A relativistic kinetic energy with a cubic potential in two dimensions

(a) A particle in two dimensions has H = √(p² + M²) + V with M = 0 and V = 4r³ + r² + r/4 (ħ = c = 1). Enclose its lowest energy E₀.
(b) As in (a), with V = 4r³ + r² + r.
(c) As in (a), with V = 4r³ + r² + 4r.

Bounds are rounded outwards (lower ones down, upper ones up). Gaps and percentages come from the rounded numbers as printed.

(a) As e^(−t|p|) preserves positivity, Barta's |p| ≥ (|p|φ)/φ holds for φ > 0. On the Poisson kernel b(b² + r²)^(−3/2), and on its integral over b, |p| acts as −∂/∂b.

φ = (1/4 + r²)^(−1/2) gives |p| ≥ (1/2)/(1/4 + r²). With U = V + (1/2)/(1/4 + r²),
  (4r² + 1)(U − 27/16) = 16r⁵ + 4r⁴ + 5r³ − 23r²/4 + r/4 + 5/16 = (r − 3/8)²(16r³ + 16r² + 368r/27 + 20/9) + 121r³/108 ≥ 0
so E₀ ≥ 27/16 > 1.687.

φ = (4/9 + r²)^(−3/2) gives |p| ≥ (4/3 − 3r²/2)/(4/9 + r²). With U = V + (4/3 − 3r²/2)/(4/9 + r²),
  (9r² + 4)(U − 9/4) = 36r⁵ + 9r⁴ + 73r³/4 − 119r²/4 + r + 3 = (r − 1/2)²(36r³ + 45r² + 217r/4 + 303/32) + (121/32)(r − 9/22)² ≥ 0
so E₀ ≥ 9/4 = 2.25.

Upper bound. The state ψ = e^(−a²r²/2) has ⟨H⟩ = √π·a/2 + 3√π/a³ + 1/a² + √π/(8a). That is least near a = 2.22, and a = 7/3 gives E₀ ≤ 7√π/6 + 81√π/343 + 9/49 + 3√π/56 < 2.766.

So 2.250 ≤ E₀ ≤ 2.766, a gap of 19% of the height above M + min V (2.75). Numerically (uncertified) E₀ ≈ 2.7540. On the same scale the lower bounds 1.687 and 2.250 miss it by 39% and 18%, and the upper by 0.44%.

(b) φ = (1/4 + r²)^(−1/2) gives |p| ≥ (1/2)/(1/4 + r²). With U = V + (1/2)/(1/4 + r²),
  (4r² + 1)(U − 49/25) = 16r⁵ + 4r⁴ + 8r³ − 171r²/25 + r + 1/25 = (r − 3/10)²(16r³ + 116r²/9 + 380r/27 + 4/9) + 32r⁴/45 + 148r³/675 ≥ 0
so E₀ ≥ 49/25 = 1.96.

φ = (9/16 + r²)^(−3/2) gives |p| ≥ (3/2 − 4r²/3)/(9/16 + r²). With U = V + (3/2 − 4r²/3)/(9/16 + r²),
  (16r² + 9)(U − 165/64) = 64r⁵ + 16r⁴ + 52r³ − 643r²/12 + 9r + 51/64 = (r − 3/8)²(64r³ + 64r² + 91r + 17/3) + 29r/64 ≥ 0
so E₀ ≥ 165/64 > 2.578.

Upper bound. The state ψ = e^(−a²r²/2) has ⟨H⟩ = √π·a/2 + 3√π/a³ + 1/a² + √π/(2a). That is least near a = 2.31, and a = 5/2 gives E₀ ≤ 5√π/4 + 24√π/125 + 4/25 + √π/5 = 4/25 + 821√π/500 < 3.071.

So 2.578 ≤ E₀ ≤ 3.071, a gap of 16% of the height above M + min V (3.05). Numerically (uncertified) E₀ ≈ 3.0460. On the same scale the lower bounds 1.960 and 2.578 miss it by 36% and 15%, and the upper by 0.82%.

(c) φ = (1/16 + r²)^(−1/2) gives |p| ≥ (1/4)/(1/16 + r²). With U = V + (1/4)/(1/16 + r²),
  (16r² + 1)(U − 3) = 64r⁵ + 16r⁴ + 68r³ − 47r² + 4r + 1 = r(r − 1/3)²(64r² + 176r/3 + 100) + (1024/81)(r − 9/32)² + 41r²/81 ≥ 0
so E₀ ≥ 3.

φ = (169/625 + r²)^(−3/2) gives |p| ≥ (26/25 − 25r²/13)/(169/625 + r²). With U = V + (26/25 − 25r²/13)/(169/625 + r²),
  (625r² + 169)(U − 37/10) = 2500r⁵ + 625r⁴ + 3176r³ − 86981r²/26 + 676r + 247/10 = (r − 2/5)²(2500r³ + 2625r² + 4876r + 17599/130) + 1346r/325 + 9879/3250 ≥ 0
so E₀ ≥ 37/10 = 3.7.

Upper bound. The state ψ = e^(−a²r²/2) has ⟨H⟩ = √π·a/2 + 3√π/a³ + 1/a² + 2√π/a. That is least near a = 2.70, and a = 3 gives E₀ ≤ 3√π/2 + √π/9 + 1/9 + 2√π/3 = 1/9 + 41√π/18 < 4.15.

So 3.70 ≤ E₀ ≤ 4.15, a gap of 11% of the height above M + min V (4.09). Numerically (uncertified) E₀ ≈ 4.094. On the same scale the lower bounds 3.00 and 3.70 miss it by 27% and 9.6%, and the upper by 1.4%.